(A + E)⊗e pseudo-Jahn–Teller model: lowest level of a sector

A level |s⟩ (σz = −1) and two degenerate levels |i⟩ (σz = +1) are mixed by two degenerate vibrations aᵢ. Their number of quanta, N = Σaᵢ†aᵢ, has no cut-off, and in units of one quantum
H = N + 1.5σz + 0.4Σᵢ(|s⟩⟨i| + |i⟩⟨s|)(aᵢ + aᵢ†).
Enclose the lowest energy E among the states that H connects to |s⟩ with no quanta.

Bounds are rounded outwards (lower ones down, upper ones up). Gaps, misses and percentage errors come from the printed numbers.

Rotations and reflections leave one state for each N: (Σaᵢ†²)ʲ on the starting state for N = 2j, and Σaᵢ†|i⟩⟨s| on that for N = 2j+1. Raising an |s⟩ state gives Σaᵢaᵢ† = N + 2 as the squared norm, and lowering it gives N. In this chain d(n) = ⟨n|H|n⟩ and β(n) = ⟨n−1|H|n⟩², counting sites from 0.
d(2j) = 2j − 1.5, β(2j) = 0.16(2j).
d(2j+1) = (2j+1) + 1.5 = 2j + 2.5, β(2j+1) = 0.16(2j+2).
Thus d = −1.5, 2.5, 0.5, 4.5, 2.5, 6.5, 4.5, 8.5, … and β = 0, 0.32, 0.32, 0.64, 0.64, 0.96, 0.96, 1.28, ….

For any weight q > 0, a link can lower the energy by at most qψ(n)² + (β/q)ψ(n−1)², by a completed square. So H ≥ diag R, with R(n) = d(n) − q(n) − β(n+1)/q(n+1) and q(0) = 0. The weights q(2j) = 2j and q(2j+1) = 2j+2 give
R(2j) = 2j − 1.5 − 2j − 0.16 = −1.66,
R(2j+1) = 2j + 2.5 − (2j+2) − 0.16 = 0.34.
So R = −1.66, 0.34, −1.66, 0.34, −1.66, … and E ≥ R(0) = −1.66.

Now keep sites 0 to 3 exact. For the tail, q(2j) = 0.8(2j) and q(2j+1) = 0.8(2j+2) give
R(2j) = 2j − 1.5 − 0.8(2j) − 0.2 = 0.4j − 1.7,
R(2j+1) = 2j + 2.5 − 0.8(2j+2) − 0.2 = 0.4j + 0.7.
Beyond site 3, R(n) ≥ R(4) = −0.9 ≥ x = −1.5818, so there the pivots of H − x, eliminated inwards by p(n) = d(n) − x − β(n+1)/p(n+1), are at least q(n). From q(4) = 3.2, rounding down:
p(3): 6.0818 − 0.64/3.2 → 5.8818
p(2): 2.0818 − 0.64/5.8818 → 1.9729
p(1): 4.0818 − 0.32/1.9729 → 3.9196
p(0): 0.0818 − 0.32/3.9196 → 0.0001
All are positive, so E ≥ −1.5818. The state ψ = (200, −29, 8, −1) has Σψ² = 40906 and Σdψ² = −60000 + 2102.5 + 32 + 4.5 = −57861, and the links subtract 2(5800√0.32 + 232√0.32 + 8√0.64) ≥ 6837.2, so ⟨H⟩ ≤ (−57861 − 6837.2)/40906 ≤ −1.5816.

The coupling lowers the level by S = d(0) − E ≈ 0.0816. Each row is a separate certificate, whose pivots keep more digits than the worked ones.
last site kept | lower (pivots) | upper (chain cut there) | gap/S | time
1 | −1.5825 | −1.5784 | 0.050 | 3 ms
2 | −1.58181 | −1.58147 | 0.0042 | 3 ms
3 | −1.5816443 | −1.5816383 | 7.4e-5 | 3 ms
4 | −1.58164322 | −1.58164297 | 3.1e-6 | 3 ms
5 | −1.5816431176 | −1.5816431138 | 4.7e-8 | 3 ms

The bound −1.66 misses by 96% of S, of which 52% is ⟨R⟩ − R(0) and 48% the dropped squares. Uncertified, ⟨N⟩ ≈ 0.0238 and ⟨σz⟩ ≈ −0.959.

Second-order perturbation theory about site 0 gives −1.5 − 0.32/4 ≈ −1.5800, which is too high by 2.0% of S. Fourth order adds (0.32/4²)(0.32/4 − 0.32/2) ≈ −0.0016, and the sum, −1.5816, is too high by 0.053% of S.

With the couplings scaled by λ, new round weights, and the miss and S taken from each row's upper bound:
λ | bound from the least R | E | its miss/S
0.25 | −1.51000 | [−1.50501, −1.50500] | 100%
0.5 | −1.5400 | [−1.5202, −1.5201] | 99%
1.5 | −1.860 | [−1.689, −1.688] | 91%
2 | −2.140 | [−1.849, −1.848] | 84%
3 | −2.940 | [−2.380, −2.379] | 64%